Ising model on the centred rectangular lattice, with J₁, J₂, J₄ and h

The infinite centred rectangular lattice consists of the integer points (x, y) with x + y even, with metric R² = x² + 2y². Each site has a spin σ = ±1, and H = Σ J σᵢσⱼ − Σ h σᵢ, counting each pair once, with couplings labelled by symmetry class.

class | R² | example | pairs per site
1 | 3 | (0,0) to (1,1) | 2
2 | 4 | (0,0) to (2,0) | 1
4 | 11 | (0,0) to (3,1) | 2

Bound the ground-state energy per site, E₀, for (J₁, J₂, J₄, h) = (3, 1, 1, 16), (−4, 3, 1, 1), (2, 1, −1, 1), (−4, 1, 1, 1) and (3, 1, 1, 1).

With spatial averages M = ⟨σ⟩ and C = ⟨σᵢσⱼ⟩, the energy per site is E = 2J₁C₁ + J₂C₂ + 2J₄C₄ − hM. An inequality that holds in every state of a small cluster can be averaged over all the cluster's symmetry images. That makes it a linear constraint on these moments in any configuration, periodic or not. Below, a, b, c, … are the values on a cluster's sites, in order, and brackets give the classes of their pairs. Each step adds a constraint that the last optimum violates, and minimizes E again. The steps were picked from a wider search, with the final certificate known.

For (3, 1, 1, 16), E = −16M + 6C₁ + C₂ + 2C₄. Term by term, E ≥ −25 at the moments (M, C₁, C₂, C₄) = (1, −1, −1, −1).
On the pair a (0,0), b (1,1) [in class 1], L₁ = ⟨(1−a)(1−b)⟩ = 1 − 2M + C₁ ≥ 0. It was −2 at the last optimum; now linear programming gives E ≥ −13 at (1, 1, −1, −1).
On (0,0), (3,1) [in class 4], L₂ = ⟨(1−a)(1−b)⟩ = 1 − 2M + C₄ ≥ 0. It was −2; now E ≥ −9 at (1, 1, −1, 1).
On (0,0), (2,0) [in class 2], L₃ = ⟨(1−a)(1−b)⟩ = 1 − 2M + C₂ ≥ 0. It was −2, but (0, −1, −1, −1) still reaches −9.
On the triangle a (0,0), b (2,0), c (1,1) [ac, bc in class 1; ab in 2], ⟨(a+b+c)²⟩ = 3 + 4C₁ + 2C₂ ≥ 1, as the sum is odd, so L₄ = 1 + 2C₁ + C₂ ≥ 0. It was −2; now E ≥ −25/3 at (1/3, −1/3, −1/3, −1/3).
On the parallelogram a (0,0), b (2,0), c (−1,1), d (1,1) [ac, ad, bd in 1; ab, cd in 2; bc in 4], ⟨(a+b+c+d−1)²⟩ = 5 − 8M + 6C₁ + 4C₂ + 2C₄ ≥ 1, so L₅ = 2 − 4M + 3C₁ + 2C₂ + C₄ ≥ 0. It was −4/3; now E ≥ −8 at (1/2, 0, 0, 0).
The certificate is E + 8 = (21/4)L₁ + (7/4)L₂ + (1/2)L₃ + (1/4)L₅, in which no term is negative. From above, a search of periodic cells suggests σ = −1 only at (0,0), with periods (2,2), (2,−2) (4-site cell). Per cell 4 of 8, 2 of 4 and 4 of 8 pairs are antiparallel, which matches the optimum, so E₀ = −8.
Relative to the ordering energy (a uniformly random configuration’s energy minus this one’s), 8, the gap went 213%, 63%, 13%, 13%, 4.2%, 0, and dropping one constraint reopens it to 88% (L₁), 38% (L₂), 13% (L₃) or 4.2% (L₅). For general couplings the multipliers are (4J₁ − 6J₂ − 12J₄ + 3h)/8 on L₁, (12J₄ + h − 4J₁ − 2J₂)/8 on L₂, (2J₂ + h − 4J₁ − 4J₄)/4 on L₃ and (4J₁ + 2J₂ + 4J₄ − h)/8 on L₅. Varying h alone, the proof holds for 14 ≤ h ≤ 18. Below 14 the structure is beaten by σ = −1 only where x ≡ 0 mod 2 (2-site cell), with moments (0, −1, 1, −1). Above 18 it is beaten by σ = +1 everywhere, with moments (1, 1, 1, 1).

For (−4, 3, 1, 1), E = −M − 8C₁ + 3C₂ + 2C₄. With L₁ to L₅, E ≥ −13 at (0, 1, −1, −1).
On the sites of L₄, (a+b−c)² ≥ 1 gives L₆ = 1 − 2C₁ + C₂ ≥ 0. It was −2; now E ≥ −7 at (0, 1, 1, −1).
On (−2,0), (0,0), (1,1) [bc in 1; ab in 2; ac in 4], (a−b+c)² ≥ 1 gives L₇ = 1 − C₁ − C₂ + C₄ ≥ 0. It was −2; now E ≥ −17/3 at (0, 1/3, −1/3, −1).
The certificate is E + 17/3 = (1/2)L₂ + (11/3)L₆ + (2/3)L₇ + (5/6)(1 + C₄). Take σ = −1 only where x ≡ 0, 1, 2 mod 6 (6-site cell). Per cell 4 of 12, 4 of 6 and 12 of 12 pairs are antiparallel, which matches the optimum, so E₀ = −17/3.
Relative to the ordering energy, 17/3, the gap went 129%, 24%, 0, and dropping one constraint reopens it to 5.9% (L₂), 129% (L₆) or 24% (L₇). As M = −(1/2)L₂ + (1/2)(1 + C₄), any configuration within ε of E₀ has −ε ≤ M ≤ (3/5)ε.

For (2, 1, −1, 1), E = −M + 4C₁ + C₂ − 2C₄. With L₁ to L₇, E ≥ −5 at (0, −1, 1, 1).
On the sites of L₇, (b+c−a)² ≥ 1 gives L₈ = 1 + C₁ − C₂ − C₄ ≥ 0. It was −2; now E ≥ −4 at (1/3, −1/3, −1/3, 1).
The certificate is E + 4 = (1/2)L₁ + (3/2)L₄ + (1/2)L₈ + (3/2)(1 − C₄). Take σ = −1 only where x ≡ 0 mod 3 (3-site cell). Per cell 4 of 6, 2 of 3 and 0 of 6 pairs are antiparallel, which matches the optimum, so E₀ = −4.
Relative to the ordering energy, 4, the gap went 25%, 0, and dropping one constraint reopens it to 63% (L₄) or 25% (L₈). Dropping just L₁ costs nothing. For general couplings the multipliers are h/2 on L₁, (4J₁ + 2J₂ − h)/6 on L₄, (4J₁ − 4J₂ − h)/6 on L₈ and (4J₂ + h − 4J₁ − 12J₄)/6 on (1 − C₄). Varying h alone, the proof holds for 0 ≤ h ≤ 4.

For (−4, 1, 1, 1), E = −M − 8C₁ + C₂ + 2C₄. With L₁ to L₈, E ≥ −6 at (1, 1, 1, 1).
The certificate is E + 6 = (1/2)L₂ + (5/2)L₆ + (3/2)L₇ + (3/2)(1 − C₁). Take σ = +1 everywhere. Per cell 0 of 2, 0 of 1 and 0 of 2 pairs are antiparallel, which matches the optimum, so E₀ = −6.
Relative to the ordering energy, 6, dropping one constraint reopens the gap to 83% (L₆) or 50% (L₇). Dropping just L₂ costs nothing. For general couplings the multipliers are h/2 on L₂, (2J₂ + 4J₄ − h)/2 on L₆, (4J₄ − h)/2 on L₇ and (3h − 4J₁ − 4J₂ − 12J₄)/2 on (1 − C₁). Varying h alone, the proof holds for 0 ≤ h ≤ 4.

For (3, 1, 1, 1), E = −M + 6C₁ + C₂ + 2C₄. With L₁ to L₈, E ≥ −7 at (0, −1, 1, −1).
The certificate is E + 7 = (1/2)L₄ + (1/4)L₅ + (17/4)(1 + C₁) + (7/4)(1 + C₄). Take σ = −1 only where x ≡ 0 mod 2 (2-site cell). Per cell 4 of 4, 0 of 2 and 4 of 4 pairs are antiparallel, which matches the optimum, so E₀ = −7.
Relative to the ordering energy, 7, dropping one constraint reopens the gap to 14% (L₄). Dropping just L₅ costs nothing. The simpler choice of σ = +1 everywhere has moments (1, 1, 1, 1), so the certificate's nonzero terms are L₄ = 4, L₅ = 4, 1 + C₁ = 2 and 1 + C₄ = 2, and it lies (1/2)·4 + (1/4)·4 + (17/4)·2 + (7/4)·2 = 15 above the lower bound.

The searches whose results were kept took under 0.01 s, with candidate clusters and inequalities already listed.